Weighted cluster bounds for the Hubbard model with exchange on the pyrochlore lattice at n = 1

Spin-½ electrons move on an infinite three-dimensional lattice with sites A, B, C and D in each cell. Each cell's bonds, with the far end's cell offset in brackets, are A–B, A–C, A–D, B–C, B–D, C–D, B–A(1,0,0), C–A(0,1,0), D–A(0,0,1), B–D(1,0,−1), B–C(1,−1,0), C–D(0,1,−1). Each site has six bonds.

  H = Σ_bonds [−t T_ij + J S_i·S_j] + Σ_sites U d_i,

with T_ij = Σ_σ (c†_iσ c_jσ + h.c.), n_i = n_i↑ + n_i↓, d_i = n_i↑ n_i↓ and S_i the spin at i. Here t = 1, J = −0.4 and U = 2. There is n = 1 electron per site, and e is the ground-state energy per site. How well do clusters of 2 to 9 sites bound e from below?

Bounds are rounded outwards (lower ones down, upper ones up), and levels are rounded down unless marked “about”. Unless stated otherwise, gaps and percentages come from the printed numbers.

Single bonds. Sharing each site's terms equally among its bonds writes H as a sum of two-site operators h.
  12 per cell: h = −T_12 − 0.4 S_1·S_2 + (1/3)(d_1 + d_2). Its covalent and even ionic singlets form [[0.3, −2], [−2, 1/3]]. With N = 0 to 4 electrons the lowest levels are 0, −1, −1.6835, −2/3 and 2/3.
A bond holds N = 2 on average, and that level lies on the levels' lower convex hull, so e ≥ 3 × [−1.6835] = −5.0505.

Upper bounds come from trial states. Uncorrelated sites, filled at random so as to minimize just the on-site terms, have energy 0. A Hartree–Fock state with no appreciable local spins and about equal densities on all sites gives e ≤ −1.4474. Separate rods holding 17/24 of the bonds, in matrix-product states of bond dimension 50, give e ≤ −1.0473. A gap is the distance from a lower bound to −1.4474, relative to the energy 1.4474 gained over the uncorrelated sites.

Anderson's clusters. Averaging a ground state over the lattice's symmetries keeps its energy and gives equivalent terms equal means. All sites are equivalent. So if a cluster operator h has the same total coefficient, for each type of term, as one cell of H − μ Σ n_i, then 4e − 4μ = ⟨h⟩, which is at least the lowest level λ of h over all sectors of particle number and Sᶻ. Each bound has its own best μ, and a cluster's means refer to a mixture of the lowest states of h with the right density. The table gives the lower bound on e when each total is shared equally, and when the shares are optimized. Sites are named by position, so B100 is site B of cell (1,0,0).
row | sites | shape | bonds | largest sector | equal weights | optimized | gap | seconds
(a) | A000 B000 C000 | triangle | 3 | 9 | −2.5080 | −2.5080 | 73% | <0.1
(b) | A000 B000 C000 D000 | complete graph | 6 | 36 | −1.6894 | −1.6894 | 17% | <0.1
(c) | A000 B000 C000 D000 A001 | four triangles, one dangling site | 7 | 100 | −2.0427 | −1.6674 | 15% | 0.2
(d) | A001 B001 C001 D001 D010 A011 | five triangles | 9 | 400 | −1.9642 | −1.6426 | 13% | 0.5
(e) | A011 B011 C011 D011 C101 D110 A111 | eight triangles | 12 | 1225 | −1.6848 | −1.5912 | 9.9% | 0.9
(f) | A011 B011 C011 D011 A012 C101 D110 A111 | eight triangles, one dangling site | 13 | 4900 | −1.8797 | −1.5890 | 9.8% | 6
(g) | A011 B011 C011 D011 D020 A021 C101 D110 A111 | nine triangles | 15 | 15876 | −1.8492 | −1.5861 | 9.6% | 35
With equal weights (c), (d), (f) and (g) each lose to some smaller cluster. Optimized, (c) with 5 sites beats every equal-weight row.

Number the sites as listed, from 1. Row (c) has bonds 12 13 14 23 24 34 45. Its optimized weights, at μ = 2.27, round to
  h = −5.28(T_12 + T_13 + T_23)/3 − 6.05(T_14 + T_24 + T_34)/3 − 0.67 T_45 − 0.34(S_1·S_2 + S_1·S_3 + S_2·S_3)/3 − 2.7(S_1·S_4 + S_2·S_4 + S_3·S_4)/3 − 1.76 S_4·S_5 + 5.33(d_1 + d_2 + d_3)/3 + 2.52 d_4 + 0.15 d_5 − 6.33(n_1 + n_2 + n_3)/3 − 2.59 n_4 − 0.16 n_5.
With 0, 1, 2, … electrons the lowest levels are about 0.00, −7.94, −15.09, −15.725, −15.752, −15.752, −15.747, −15.54, −13.92, −12.32, −10.16. The proved minimum gives e ≥ [−15.7521 + 2.27 × 4]/4 ≥ −1.6681. A separate certificate, not shown, has less rounded coefficients, and its own minimum over all particle numbers gives −1.6674.

Row (d) has bonds 12 13 14 23 24 34 35 36 56. Its optimized weights, at μ = 2.3, round to
  h = −5.02(T_12 + T_14 + T_24)/3 − 5.68(T_13 + T_23 + T_34)/3 − 1.17(T_35 + T_36)/2 − 0.13 T_56 − 0.37(S_1·S_2 + S_1·S_4 + S_2·S_4)/3 − 0.96(S_1·S_3 + S_2·S_3 + S_3·S_4)/3 − 3.45(S_3·S_5 + S_3·S_6)/2 − 0.02 S_5·S_6 + 4.24(d_1 + d_2 + d_4)/3 + 3.57 d_3 + 0.19(d_5 + d_6)/2 − 5.91(n_1 + n_2 + n_4)/3 − 3.22 n_3 − 0.07(n_5 + n_6)/2.
The levels are about 0.00, −7.74, −14.81, −15.64, −15.776, −15.774, −15.770, −15.768, −15.65, −15.14, −13.93, −12.75, −10.40. The proved minimum gives e ≥ [−15.7757 + 2.3 × 4]/4 ≥ −1.6440. A separate certificate with less rounded coefficients gives −1.6426.

Row (f) has bonds 12 13 14 23 24 26 27 28 34 45 67 68 78. In its certificate, at μ = 2.34, h is the sum over rows of the coefficient times the average of the operators.
operators | equal share | mean at equal shares (uncertified) | optimized coefficient, rounded
T_ij, total −12:
  T_12, T_23 | 2/13 | 0.83 | −2.47
  T_13 | 1/13 | 1.38 | −0.81
  T_14, T_34 | 2/13 | 0.67 | −1.65
  T_24 | 1/13 | 0.55 | −1.28
  T_26, T_27, T_28 | 3/13 | 0.77 | −3.46
  T_45 | 1/13 | 1.63 | −0.06
  T_67, T_68, T_78 | 3/13 | 0.44 | −2.27
d_i, total 8:
  d_1, d_3 | 1/4 | 0.10 | 1.25
  d_2 | 1/8 | 0.11 | 4.17
  d_4 | 1/8 | 0.18 | 0.75
  d_5 | 1/8 | 0.44 | 0.02
  d_6, d_7, d_8 | 3/8 | 0.25 | 1.81
S_i·S_j, total −4.8:
  S_1·S_2, S_2·S_3 | 2/13 | −0.07 | −1.64
  S_1·S_3 | 1/13 | −0.20 | 0.21
  S_1·S_4, S_3·S_4 | 2/13 | −0.04 | 0.39
  S_2·S_4 | 1/13 | −0.03 | −0.93
  S_2·S_6, S_2·S_7, S_2·S_8 | 3/13 | −0.06 | −2.71
  S_4·S_5 | 1/13 | −0.29 | −0.12
  S_6·S_7, S_6·S_8, S_7·S_8 | 3/13 | 0.12 | 0
n_i, total −9.36:
  n_1, n_3 | 1/4 | 0.70 | −2.05
  n_2 | 1/8 | 0.68 | −3.5
  n_4 | 1/8 | 0.91 | −1.1
  n_5 | 1/8 | 1.37 | −0.01
  n_6, n_7, n_8 | 3/8 | 1.22 | −2.7
The levels are about 0.00, −6.02, −10.70, −13.21, −15.62, −15.704, −15.716, −15.717, −15.718, −15.715, −15.716, −15.688, −15.18, −14.56, −14.04, −13.31, −10.72. The proved minimum gives e ≥ [−15.7183 + 2.34 × 4]/4 ≥ −1.5896. A separate certificate with less rounded coefficients gives −1.5890. Equal weights let ⟨T_45⟩ exceed ⟨T_67⟩ by 1.19, and the optimum brings both to about 0.66.

Reweighting (f) gains 0.2907, or 67% of its gap at equal weights. By the unrounded bounds of separate runs, reweighting only T_ij gives 45% of that gain, only S_i·S_j gives 42%, only n_i gives 39% and only d_i gives 24%. Reweighting all but T_ij gives 84%, all but S_i·S_j gives 92%, all but n_i gives 72% and all but d_i gives 86%.

The gap 0.1416 of (f) splits among the terms of H by the difference of their uncertified means:
term | coefficient per site | mean in the bound | in the best trial state | part of the gap
T_ij | −3 | 0.655 | 0.666 | −0.033
d_i | 2 | 0.189 | 0.250 | 0.122
S_i·S_j | −1.2 | 0.002 | −0.042 | 0.053

Result: −1.5861 ≤ e ≤ −1.4474, a gap of 9.6%. The lower bound comes from row (g), by a separate certificate that is not shown.